Three bosons in a box with a barrier, in one dimension

Three bosons (ħ = m = 1) move in the continuum between hard walls at x = ±4, in the potential v(x) = 4χ[−0.25, 0.25], where χ is 1 on its interval and 0 elsewhere. They have the Rydberg-dressed repulsion w(r) = 2/[1 + (r/2)⁶]. E is the lowest level, and E′ the second level.

Bounds, including those on one-particle levels, are rounded outwards (lower ones down, upper ones up). Tabulated gaps come from the printed numbers.

The lowest one-particle levels are:
orbital | free wavenumber | energy to first order in v | certified at least
1 | (1/8)π | 0.077 + 0.498 | 0.263
2 | (1/4)π | 0.308 + 0.006 | 0.313
3 | (3/8)π | 0.694 + 0.486 | 1.055
4 | (1/2)π | 1.234 + 0.025 | 1.254
5 | (5/8)π | 1.928 + 0.462 | 2.383
Dropping w gives E ≥ 3 × 0.263 = 0.789.

A preliminary trial state gives E ≤ 2.77. Bazley's inequality w ≥ P[P(w + c)⁻¹P]⁻¹P − c holds for any projection P and shift c > 0. If P keeps the orbital products with energy under the cutoff 2.77 + 3c, all others stay at or above 2.77, and a finite matrix gives the bound. Projected singly, the pairs in the orbitals (1,1,1), even or odd under exchange, would trade means for harmonic means:
pair | number | ⟨w⟩ | 1/⟨1/(w + 0.15)⟩ − 0.15
(1,1) even | 3 | 1.015 | 0.256
First order is about 0.789 + 3 × 1.015 ≈ 3.834. The cutoff 3.22 keeps 20 states and gives 2.687. The best trial state's main configurations in the first eight orbitals have these uncertified weights.
orbitals | energy | in that matrix's lowest state | in the best trial state
(1,1,1) | 3 × 0.263 = 0.789 | 0.5959 | 0.6129
(1,2,2) | 0.263 + 2 × 0.313 = 0.889 | 0.2178 | 0.2273
(1,1,3) | 2 × 0.263 + 1.055 = 1.581 | 0.0525 | 0.0615
(1,2,4) | 0.263 + 0.313 + 1.254 = 1.830 | 0.0195 | 0.0255
(2,3,4) | 0.313 + 1.055 + 1.254 = 2.622 | 0.0444 | 0.0196
(1,3,3) | 0.263 + 2 × 1.055 = 2.373 | 0.0232 | 0.0132
(2,2,5) | 2 × 0.313 + 2.383 = 3.009 | 0.0085 | 0.0079
all others | – | 0.0382 | 0.0321

Rayleigh–Ritz gives upper bounds, and gaps are relative to w's effect, 1.98.
c | cutoff | states | lower | upper | gap | time
0.15 | 3.22 | 20 | 2.687 | 2.787 | 5.1% | 40 ms
1 | 5.77 | 52 | 2.753 | 2.774 | 1.1% | 50 ms
3 | 11.77 | 158 | 2.76506 | 2.76576 | 0.035% | 60 ms
7 | 23.77 | 474 | 2.76547 | 2.76560 | 0.0066% | 0.18 s
15 | 47.77 | 1360 | 2.76548 | 2.76560 | 0.0061% | 1.6 s
At the fixed cutoff 23.77, c = 0.35 gives 2.76539, c = 3.5 gives 2.76546, c = 7 gives 2.76547 and c = 7.7 gives only the omitted states' 23.77 − 3 × 7.7 = 0.67. Altogether 2.76548 ≤ E ≤ 2.76560. Even without w, the enclosures of the orbital energies would leave a gap of 0.00012.

The same method encloses the other states.
state | bound without w | main orbitals and weight | lower | upper | minus E
second level | 0.839 | (2,2,2), 69% | 2.900582 | 2.900608 | [0.134982, 0.135128]
third level | 0.889 | (2,2,3), 58% | 3.68500 | 3.68516 | [0.91940, 0.91968]

Other repulsions give:
w | E | E′ − E
0.2/[1 + (r/2)⁶] | [1.02723, 1.02734] | [0.09463, 0.09480]
0.5/[1 + (r/2)⁶] | [1.34322, 1.34331] | [0.09322, 0.09335]
1/[1 + (r/2)⁶] | [1.84324, 1.84334] | [0.09737, 0.09751]
3/[1 + (r/2)⁶] | [3.55859, 3.55881] | [0.22503, 0.22534]